A strict-correlation bound on the ground state of five electrons hopping on 9 sites of a face-centred cubic lattice

A finite lattice model has five spin-polarized electrons, at most one per site. With coordinates in units of 1/√2, the sites are A (2,1,0), B (2,0,1), C (3,1,1), D (2,2,1), E (0,1,2), F (2,1,2), G (2,0,3), H (1,1,3), J (2,2,3). The softened Coulomb pair energy 120/(r + 2) is rounded to w = 40, 35, 32, 30, 28 at squared distances r² = 1, 2, 3, 4, 5. An attraction −w to each of A, H and J (−60 on the site itself) gives the rounded site energies v = A −116, B −102, C −102, D −107, E −102, F −115, G −103, H −128, J −128. With n_i counting the particles on site i, the Hamiltonian is Ĥ = T + Σ v_i n_i + W, where W is the total repulsion and T hops with amplitude −t = −5 along the bonds AB, AC, AD, BC, BF, CD, CF, DF, EH, FG, FH, FJ, GH, HJ. E₀ is its lowest eigenvalue.

Bounds are rounded outwards (lower ones down, upper ones up). Gaps come from the printed numbers.

The pair energies are
   B  C  D  E  F  G  H  J
A 40 40 40 30 35 28 28 28
B    40 35 32 40 35 32 30
C       40 28 40 32 30 32
D          32 40 30 32 35
E             35 32 40 32
F                40 40 40
G                   40 35
H                      40

Upper bounds. Without hopping, the best configuration (list of occupied sites) is ACEHJ, with repulsion 40 + 30 + 28 + 28 + 28 + 30 + 32 + 40 + 32 + 40 = 328 and site energy −576, so E₀ ≤ −248. A trial vector from diagonalizing 126 states gives E₀ ≤ −262.379, with ⟨n⟩ = A 0.99, B 0.14, C 0.45, D 0.22, E 0.79, F 0.25, G 0.37, H 0.80, J 0.99. Gaps are relative to the 14.379 that hopping gains.

Lower bounds. For any potential u, Ĥ = (T + Σ (v_i + u_i) n_i) + (W − Σ u_i n_i). The first part describes free fermions, and is at least the sum of its lowest filled levels, which are rounded down here. The second is classical, and is at least its minimum over the 126 configurations.
1. Take u = 0. The filled levels sum to −136.996 − 124.492 − 124.028 − 114.698 − 105.225 = −605.439. The classical minimum is 317, at ACEGJ. So E₀ ≥ −288.439 (gap 181%).
2. Take u = −v, which leaves bare hopping. The filled levels sum to −17.988 − 10.573 − 1.519 + 0.000 + 0.000 = −30.080. The classical minimum is 328 − 576 = −248, at ACEHJ. So E₀ ≥ −278.080 (gap 109%).
3. Take the mean field of the trial occupations, Σ_{j≠i} w_ij ⟨n_j⟩, rounded and shifted: u = (0, 44, 29, 44, 13, 56, 31, 24, 9). The filled levels sum to −121.338 − 117.704 − 104.910 − 87.656 − 77.935 = −509.543. The classical minimum is 351 − 188 = 163, at BDEFG. So E₀ ≥ −346.543 (gap 585%).
4. Maximize over u, which is Kohn–Sham theory with the strictly correlated functional, and round: u = (0, 6.5, 2.5, 8, 0.5, 21.5, 3, 15, 4.5). The filled levels sum to −127.558 − 121.313 − 114.566 − 105.098 − 100.926 = −569.461. The classical minimum is 332 − 26.5 = 305.5, at ABEHJ (tied with ABFHJ, ACEHJ, ADEGH, ADFGH, ADGHJ, AEFGJ, BDEGJ and BDEHJ). So E₀ ≥ −263.961 (gap 11%).

Before u is rounded, mixtures of the free ground states and of the classical minima share one density, A 0.98, B 0.12, C 0.43, D 0.26, E 0.70, F 0.28, G 0.45, H 0.79, J 0.98 (uncertified; rounding makes them total 4.99). The determinant of the filled levels is itself a trial state, with energy at most −262.1. The gap of 1.582 has two sources: the trial vector lies 0.216 above step 4's sum of levels and 1.366 above its classical minimum. Eight of the vector's likeliest configurations are
configuration | repulsion W | Σu | W − Σu above its minimum | probability
ACEHJ | 328 | 22.5 | 0 | 0.261
AEFHJ | 348 | 41.5 | 1 | 0.124
ADEHJ | 337 | 28 | 3.5 | 0.099
ABEHJ | 332 | 26.5 | 0 | 0.082
ACGHJ | 333 | 25 | 2.5 | 0.075
ACEGJ | 317 | 10.5 | 1 | 0.075
ADGHJ | 336 | 30.5 | 0 | 0.058
ADEGJ | 322 | 16 | 0.5 | 0.041

Changing the hopping, with u optimized anew and each gap relative to that hopping's gain:
t | E₀ ≥, with u = 0 | E₀ ≥, best u | E₀ ≤ | gap
1 | −277.7 | −249.195 | −248.903 | 32%
2 | −279.3 | −252.02 | −251.26 | 23%
5 | −288.5 | −263.961 | −262.379 | 11%
8 | −301.4 | −277.95 | −276.08 | 6.7%
20 | −364.7 | −340.80 | −337.67 | 3.5%
80 | −720.0 | −698.52 | −694.85 | 0.82%